Ground-state bootstrap of coupled anharmonic modes

On the whole of ℝ², with ħ = 1, H = 0.5p_x² + 0.25p_y² + V and
  V = 2x² + 0.5x⁴ + 0.25y⁴ + 0.25x²y + 0.25x²y² + 0.25x³.
Bound the ground energy E₀ on both sides.

Bounds, including derived ones, are rounded outwards (lower ones down, upper ones up). Widths, growth factors and percentages come from the printed numbers, and keep two significant digits.

The partial derivatives of V are
  V_x = 2x³ + 0.5xy² + 0.75x² + 0.5xy + 4x
  V_y = 0.5x²y + y³ + 0.25x²
Stationarity, ⟨[H, O]⟩ = 0, gives
  O = xp_x: ⟨p_x²⟩ = 2⟨x⁴⟩ + 0.5⟨x²y²⟩ + 0.75⟨x³⟩ + 0.5⟨x²y⟩ + 4⟨x²⟩
  O = yp_y: ⟨p_y²⟩ = ⟨x²y²⟩ + 2⟨y⁴⟩ + 0.5⟨x²y⟩
  O = p_x: 2⟨x³⟩ + 0.5⟨xy²⟩ + 0.75⟨x²⟩ + 0.5⟨xy⟩ + 4⟨x⟩ = 0
  O = p_y: 0.5⟨x²y⟩ + ⟨y³⟩ + 0.25⟨x²⟩ = 0
So E₀ = ⟨ε⟩, with ε = 1.5x⁴ + 0.75x²y² + 0.75y⁴ + 0.625x³ + 0.625x²y + 4x².

Every state has ⟨O†O⟩ ≥ 0, and the ground state also has ⟨O†[H, O]⟩ ≥ 0, as O cannot lower its energy. For O = ∂_x + W, with a polynomial W, these are ⟨P⟩ ≥ 0 and ⟨N⟩ ≥ 0, where
  P = xV_x + W² − W_x, N = ½V_xx − 2WV_x + 0.5W_x² + 0.25W_y², and likewise in the other variables, with their own ⟨p²⟩ from above as the first term of P.

From below:
  O = ∂_x + 0.05 + 2.2x − 0.01y + 0.09x² − 0.01y²: P₁ = 2.0081x⁴ + 0.4982x²y² + 0.0001y⁴ + 1.146x³ + 0.4982x²y − 0.044xy² + 0.0002y³ + 8.849x² − 0.044xy − 0.0009y² + 0.04x − 0.001y − 2.1975
  O = ∂_y − 0.02 + 0.02x + 1.1y + 0.41x² − 0.07y²: P₂ = 0.1681x⁴ + 0.9426x²y² + 2.0049y⁴ + 0.0164x³ + 1.402x²y − 0.0028xy² − 0.154y³ − 0.016x² + 0.044xy + 1.2128y² − 0.0008x + 0.096y − 1.0996
  ε − 0.5P₁ − 0.25P₂ = 0.453925x⁴ + 0.26525x²y² + 0.248725y⁴ + 0.0479x³ + 0.0254x²y + 0.0227xy² + 0.0384y³ − 0.4205x² + 0.011xy − 0.30275y² − 0.0198x − 0.0235y + 1.37365
This equals 1.226 + vᵀGv, where the positive pivots of G's Gaussian elimination show that it is a sum of squares:
  v = (y², x², y, x, 1), G = [0.248725, 0.132625, 0.0192, 0.01135, −0.154; 0.132625, 0.453925, 0.0127, 0.02395, −0.216; 0.0192, 0.0127, 0.00525, 0.0055, −0.01175; 0.01135, 0.02395, 0.0055, 0.0115, −0.0099; −0.154, −0.216, −0.01175, −0.0099, 0.14765], pivots ≈ 0.25, 0.38, 0.0038, 0.0047, 0.0043
Hence E₀ ≥ 1.226.

From above:
  O = ∂_x + 2.4x: N₃ = −9.6x⁴ − 2.4x²y² − 3.6x³ − 2.4x²y − 16.2x² + 0.25y² + 0.75x + 0.25y + 4.88
  O = ∂_y + 2.1y: N₄ = −2.1x²y² − 4.2y⁴ − 1.05x²y + 0.25x² + 1.5y² + 1.1025
  −ε − 0.22N₃ − 0.24N₄ + 0.02V_x + 0.03V_y = 0.612x⁴ + 0.282x²y² + 0.258y⁴ + 0.207x³ + 0.17x²y + 0.01xy² + 0.03y³ − 0.4735x² + 0.01xy − 0.415y² − 0.085x − 0.055y − 1.3382
This equals −1.57 + vᵀGv:
  v = (y², x², y, x, 1), G = [0.258, 0.141, 0.015, 0.005, −0.217; 0.141, 0.612, 0.085, 0.1035, −0.259; 0.015, 0.085, 0.019, 0.005, −0.0275; 0.005, 0.1035, 0.005, 0.0445, −0.0425; −0.217, −0.259, −0.0275, −0.0425, 0.2318], pivots ≈ 0.26, 0.53, 0.0071, 0.012, 0.0068
Hence E₀ ≤ 1.57.

Give weight 1 to x and y and weight 2 to each momentum. Both conditions, for all O up to a total weight, and stationarity, for products of two such O, form a semidefinite program in the moments. Its least and greatest ⟨H⟩ bound E₀, and its duals are checked exactly. The width between the bounds is relative to the zero-point energy, E₀ − min V ≈ 1.36.

constraints | free moments | lower | upper | width | seconds
⟨V⟩ with position moments only | 14 | −0.0001 | none | — | 0.02
weight 2, without ⟨O†[H, O]⟩ ≥ 0 | 11 | 1.24 | none | — | 0.03
weight 2 (8 operators) | 17 | 1.24 | 1.55 | 0.23 | 0.03
weight 3 (16 operators) | 35 | 1.35839 | 1.3689 | 0.0077 | 0.09
weight 4 (30 operators) | 52 | 1.3591716 | 1.35931 | 1.0×10⁻⁴ | 0.3
weight 5 (50 operators) | 85 | 1.35917508 | 1.35917525 | 1.3×10⁻⁷ | 2

Trial states give E₀ ≤ 1.35964 (Hartree product) and E₀ ≤ 1.35917510 (44 oscillator states a variable). The bootstrap's upper bound passes the first at weight 4.

With constraints left out at weight 4, each bound's distance from the opposite end of the best interval, [1.35917508, 1.35917510], grows by the factor in brackets:

restriction | lower | upper
momenta appear in no product | 1.3567 (×710) | 1.54 (×1300)
⟨O†O⟩ only without momenta | 1.09 (×77000) | 1.372 (×95)
⟨O†[H, O]⟩ ≥ 0 only to weight 3, stationarity kept | 1.35841 (×220) | 1.3689 (×72)
no O of weight 4 acts on x | 1.35902 (×44) | 1.3623 (×23)
no O of weight 4 acts on y | 1.35849 (×200) | 1.3672 (×59)

The same constraints bound other means. The further columns are uncertified.

mean of | certified at weight 4 | a loose optimum at weight 2, without ⟨O†[H, O]⟩ ≥ 0 | Hartree product state
x | [−0.02902, −0.02900] | −0.031 | −0.029
y | [−0.05199, −0.05156] | −0.039 | −0.053
x² | [0.21724, 0.21727] | 0.23 | 0.22
y² | [0.34947, 0.35028] | 0.46 | 0.35
xy | [0.002285, 0.002308] | 0.0024 | 0.0015
x⁴ | [0.13746, 0.13752] | 0.055 | 0.14
p_x² | [1.15837, 1.15846] | 1.08 | 1.16

The covariance of x and y is in [0.000776, 0.000813], so they are correlated. The variance of y is at least 0.346, so the dipole sum rule makes its polarizability at least 8 × 0.346² ≥ 0.957. A Gaussian with variances 0.22 and 0.33, centred at (−0.03, −0.05), gives E₀ ≤ 1.36613, above the best upper bound by 0.51% of the zero-point energy.